TM gap above band 1 of a centred rectangular photonic crystal of round rods, with plane group c2mm

Light in the plane of an infinite crystal obeys −∇²E = (2πν)² εE, for the field perpendicular to the plane, where ν is 1 over the vacuum wavelength. The cell is spanned by perpendicular vectors of lengths 1 and 1.25, with the extra translation (1/2, 1/2). With centres in fractional coordinates, ε = 12 in a disc of radius 0.17 centred at (0, 0); and ε = 2 elsewhere. Bound max ν₁(k) and min ν₂(k) over the Brillouin zone.

Bounds, including that on |k|, are rounded outwards (lower ones down, upper ones up). So are the percentages that bound gap/midgap, which come from the printed bounds on ν.

Wave vectors are listed in the reciprocal basis, so exp(2πi G·r) is periodic for integers G = (h, j) with h + j even, and |G|² = h² + 0.64j². The discs fill f = 2×π×0.17²/1.25 ≈ 0.1453 of the cell. So ε has mean 3.453 and Fourier coefficients 10 × f F S, where F = 2J₁(x)/x at x = 2π|G| × radius, and S is the mean of exp(−2πi G·r) over the centres. These are the first few, with each entry calculated from unrounded values:

G | G² | x | F | S | coefficient
(1, 1) | 1.64 | 1.37 | 0.784 | 1 | 1.138
(0, 2) | 2.56 | 1.71 | 0.677 | 1 | 0.983
(2, 0) | 4 | 2.14 | 0.528 | 1 | 0.767
(2, 2) | 6.56 | 2.74 | 0.315 | 1 | 0.457
(1, 3) | 6.76 | 2.78 | 0.300 | 1 | 0.436
(3, 1) | 9.64 | 3.32 | 0.129 | 1 | 0.187
(0, 4) | 10.24 | 3.42 | 0.100 | 1 | 0.146

Write [g] for a function's matrix in the kept plane waves. Ritz's method, with [ε], gives upper bounds. By Cauchy–Schwarz, multiplication by a positive g is at least the operator that is [1/g]⁻¹ on those waves and 0 on the rest. Apply that to g = c − ε, with a constant c > 12. The omitted waves then decouple and see ε = c. So replacing [ε] by c − [1/g]⁻¹ gives lower bounds, so long as each omitted wave has |k + G|² ≥ cν².

For example, at k = (1/2, 1/2) keep the two waves with |k + G|² = 0.41, the next having 1.69. The better standing wave puts 0.1453 + 0.1138 of its square in the discs, so ν₁² ≤ 0.41/(0.2591×12 + 0.7409×2), or ν₁ ≤ 0.299. For ν = 0.263, c ≈ 24.43, and the replacement's larger eigenvalue is c − 1/(0.2591×0.080451 + 0.7409×0.044583) ≈ 5.869, at most |k|²/ν² ≈ 5.928. So ν₁ ≥ 0.263 there.

Symmetry and time reversal leave 1/4 of the zone, a quadrilateral with corners Γ = (0, 0), (0, 1), (41/50, 0) and (9/50, 1). There |k| ≤ 0.820, so c = (least omitted |G| − 0.820)²/0.61², rounded down, serves up to ν = 0.61. Where a coarse search puts the edges:

waves | next G² | c | ν₁ at (0, 1) | ν₂ at (1/2, 1/2) | time
17 | 9.64 | 14 | [0.301, 0.326] | [0.378, 0.414] | 9 ms
41 | 23.04 | 42.5 | [0.3219, 0.3251] | [0.4090, 0.4118] | 11 ms
131 | 66.56 | 144 | [0.32441, 0.32483] | [0.41116, 0.41156] | 47 ms
349 | 179.84 | 426 | [0.324719, 0.324803] | [0.411441, 0.411519] | 0.5 s

With 349 waves, the symmetry points and corners have:

k | vacuum ν² | ν₁ | ν₂
Γ | 0, 41/25 (×4) | [0.000, 0.001] | [0.572, 0.573]
(1/2, 1/2) | 0.41 (×2) | [0.280, 0.281] | [0.411, 0.412]
(0, 1) | 16/25 (×2) | [0.324, 0.325] | [0.486, 0.487]
(41/50, 0) | 0.67 (×3) | [0.321, 0.322] | [0.496, 0.497]

The quadratic form is convex in k. So on a triangle, the top Ritz value in the centre's lowest state is greatest at a corner, and bounds ν₁ from above. Five triangles give ν₁ ≤ 0.3827:

corners | its ν there
Γ, (0, 1), (9/50, 1) | 0.1444, 0.3748, 0.3827
Γ, (41/100, 0), (1/2, 1/2) | 0.0445, 0.2134, 0.3296
Γ, (1/2, 1/2), (9/100, 1/2) | 0.0442, 0.3297, 0.2135
(9/100, 1/2), (1/2, 1/2), (9/50, 1) | 0.2441, 0.2953, 0.3610
(41/100, 0), (41/50, 0), (1/2, 1/2) | 0.2430, 0.3594, 0.2961

For ν₂, take the lower-bound form, replace it by its tangent in k at the centre, and add a large penalty, of rank one, on its own lowest state there. The least eigenvalue is then at most ν₂², and concave in k, so it's least at a corner. Five triangles give ν₂ ≥ 0.3529:

corners | its ν there
Γ, (0, 1), (9/50, 1) | 0.4502, 0.4322, 0.4333
Γ, (1/4, 1/4), (9/100, 1/2) | 0.5579, 0.4915, 0.4903
Γ, (41/50, 0), (1/2, 1/2) | 0.4935, 0.4153, 0.3529
(9/100, 1/2), (1/2, 1/2), (9/50, 1) | 0.4726, 0.3650, 0.4482
(1/4, 1/4), (1/2, 1/2), (9/100, 1/2) | 0.4897, 0.3623, 0.4902

Now bisect the worst cell repeatedly, each half keeping its parent's bound if that is better.

triangles | max ν₁ ≤ | min ν₂ ≥ | gap/midgap ≥ | time
2 + 2 | 0.4050 | 0.3369 | not proved | 0.2 s
5 + 5 | 0.3827 | 0.3529 | not proved | 0.5 s
20 + 20 | 0.3326 | 0.4007 | 18.5% | 2.4 s
80 + 80 | 0.3249 | 0.4114 | 23.4% | 9.8 s

So 0.3249 < ν < 0.4114 has no TM mode. Conversely ν₁ ≥ 0.324719 at (0, 1) and ν₂ ≤ 0.411519 at (1/2, 1/2), which encloses both edges and limits the ratio to 23.6%. Before rounding, the cutoff's uncertainty in those two levels makes up 87% of the enclosures' combined width. Those two Ritz states hold 87% and 26% of their electric energy where ε = 12.

TE modes fill this gap: band 1 runs from 0 at Γ to above 0.489 at (41/50, 0).

With 143 waves and other sizes:

radius | max ν₁ | min ν₂
0.14 | [0.355, 0.357] | [0.432, 0.433]
0.16 | [0.333, 0.335] | [0.419, 0.420]
0.18 | [0.315, 0.317] | [0.402, 0.403]
0.2 | [0.301, 0.302] | [0.382, 0.384]

Raising ε anywhere lowers every frequency, so 0.357 < ν < 0.382 stays free of TM modes even if each radius errs independently by up to 0.03.